The scattering length of the tail 1/r⁸ − 1/r¹⁰ outside a hard core in the s wave, bounded by its Born series

In the continuum in three dimensions, H = −∇² + g v(r) (ħ = 1, mass ½), with v(r) = 1/r⁸ − 1/r¹⁰ outside a hard core at r = 1, where the wavefunction vanishes. At zero energy and ℓ = 0 the radial function R approaches 1 − a/r. How tightly do N Born terms confine a at g = −86 and g = 800, and what changes with ℓ = 1?

Bounds are rounded outwards (lower ones down, upper ones up), as is the limit on the eigenvalues x, but coefficients in formulas go to the nearest. Percentages, except shares of μ, come from the printed numbers.

Expand r R = Σ(−g)ⁿfₙ from the free solution f₀ = r − 1. Later orders are bounded and solve −fₙ₊₁″ = v fₙ with fₙ₊₁(1) = 0. Then a = 1 + m₀g − m₁g² + m₂g³ − …, with mₙ = fₙ₊₁(∞).

v f₀ = 1/r⁷ − 1/r⁸ − 1/r⁹ + 1/r¹⁰
f₁ = 1/180 − 1/(30r⁵) + 1/(42r⁶) + 1/(56r⁷) − 1/(72r⁸)
m₀ = 1/180 ≈ 0.005555556
v f₁ = 1/(180r⁸) − 1/(180r¹⁰) − 1/(30r¹³) + 1/(42r¹⁴) + 43/(840r¹⁵) − 19/(504r¹⁶) − 1/(56r¹⁷) + 1/(72r¹⁸)
f₂ = 1483/44108064 − 1/(7560r⁶) + 1/(12960r⁸) + 1/(3960r¹¹) − 1/(6552r¹²) − 43/(152880r¹³) + 19/(105840r¹⁴) + 1/(13440r¹⁵) − 1/(19584r¹⁶)
m₁ = 1483/44108064 ≈ 0.00003362197
m₂ ≈ 2.288144×10⁻⁷, m₃ ≈ 1.580979×10⁻⁹, m₄ ≈ 1.095097×10⁻¹¹, m₅ ≈ 7.588763×10⁻¹⁴, m₆ ≈ 5.259254×10⁻¹⁶

These are moments of a positive measure μ on the eigenvalues x of the Birman–Schwinger kernel K = √v (−∇²)⁻¹ √v, and a − 1 = ∫ g dμ/(1 + gx). Here Tr K = 5/504 ≈ 0.0099206 and Tr K² = 251/5012280 ≈ 0.000050077, which exceeds each x², so 0 < x < 1/141. For g > −141, Jensen's inequality for dμ shows that 1 + (g/180)/(1 + 7415g/1225224) is below a for repulsion and above it for attraction. For x dμ it gives a ≤ 1 + g/180 − (1483g²/44108064)/(1 + 0.00680550g). For (1 − 141x)dμ, whose mean is (m₁ − 141m₂)/(m₀ − 141m₁) ≈ 0.00166795, it gives a ≥ 1 + 0.00106543g/(1 + 0.00166795g) + 0.00449013g/(1 + g/141). With m₀m₂ − m₁² ≈ 1.4075×10⁻¹⁰, m₀m₃ − m₁m₂ ≈ 1.0900×10⁻¹² and m₁m₃ − m₂² ≈ 7.9961×10⁻¹⁶, the two-point Gauss rule sharpens the first formula to 1 + (g/180 + 9.40131×10⁻⁶ g²)/(1 + 0.00774419g + 5.68090×10⁻⁶ g²). Decimals are shown rounded, while these formulas, the Born sums and the bounds use unrounded ones. The tables use such rules for N moments, fixing nodes at the ends of the range as needed (Radau, Lobatto), and gaps are relative to a − 1 as found by direct integration.

At g = −86 the sector has no bound state, since 86 < 141:
N | Born sum | lower | upper | gap
1 | 0.5222 | −0.23 | 0.53 | 70%
2 | 0.2736 | −0.116 | 0.004 | 11%
3 | 0.1280 | −0.097 | −0.0773 | 1.8%
4 | 0.04153 | −0.0903 | −0.08571 | 0.42%
5 | −0.009982 | −0.08632 | −0.0859699 | 0.032%
6 | −0.04068 | −0.085991 | −0.08597834 | 0.0012%
Direct integration (uncertified) gives −0.08597847, so the four-term sum misses by 12% and the Gauss rule by 0.025%.

At g = 800 the series diverges, its radius being below m₀/m₁ ≈ 165.2:
N | Born sum | lower | upper | gap
1 | 5.444 | 1.665 | 5.45 | 386%
2 | −16.07 | 1.760 | 2.221 | 47%
3 | 101.1 | 1.903 | 2.106 | 21%
4 | −546.5 | 1.965 | 2.055 | 9.2%
5 | 3042 | 1.969 | 1.9840 | 1.5%
6 | −16850 | 1.98033 | 1.9833 | 0.30%
7 | 93440 | 1.98039 | 1.980690 | 0.031%
Direct integration (uncertified) gives 1.980650, so the upper bound has 83% of the slack at N = 4.

With ℓ = 1, R approaches r − a/r², r²R = Σ(−g)ⁿfₙ, f₀ = r³ − 1 and −fₙ₊₁″ + 2fₙ₊₁′/r = v fₙ with fₙ₊₁(1) = 0:
v f₀ = 1/r⁵ − 1/r⁷ − 1/r⁸ + 1/r¹⁰
f₁ = 139/5940 − 1/(18r³) + 1/(40r⁵) + 1/(54r⁶) − 1/(88r⁸)
m₀ = 139/5940 ≈ 0.02340067
m₁ ≈ 0.00007062725, m₂ ≈ 3.012964×10⁻⁷, m₃ ≈ 1.343869×10⁻⁹
Now Tr K = 17/2376 ≈ 0.0071549 and Tr K² = 173759/7977621960 ≈ 0.000021781, so 0 < x < 1/214. For g > −214, 1 + 0.00985099g/(1 + 0.000742155g) + 0.0135497g/(1 + g/214) ≤ a ≤ 1 + 139g/5940 − 0.0000706273g²/(1 + 0.00426601g). At g = −86 that is −1.8532 ≤ a ≤ −1.8375, around the integrated −1.84642, a gap of 0.55% instead of 1.8%. The Gauss rule 1 + (139g/5940 + 0.0000447427g²)/(1 + 0.00493020g + 2.00464×10⁻⁶ g²) gives a ≤ −1.84606. Numerically, the largest x is 1/221.7 instead of 1/144.3, and its share of μ 62% instead of 85%.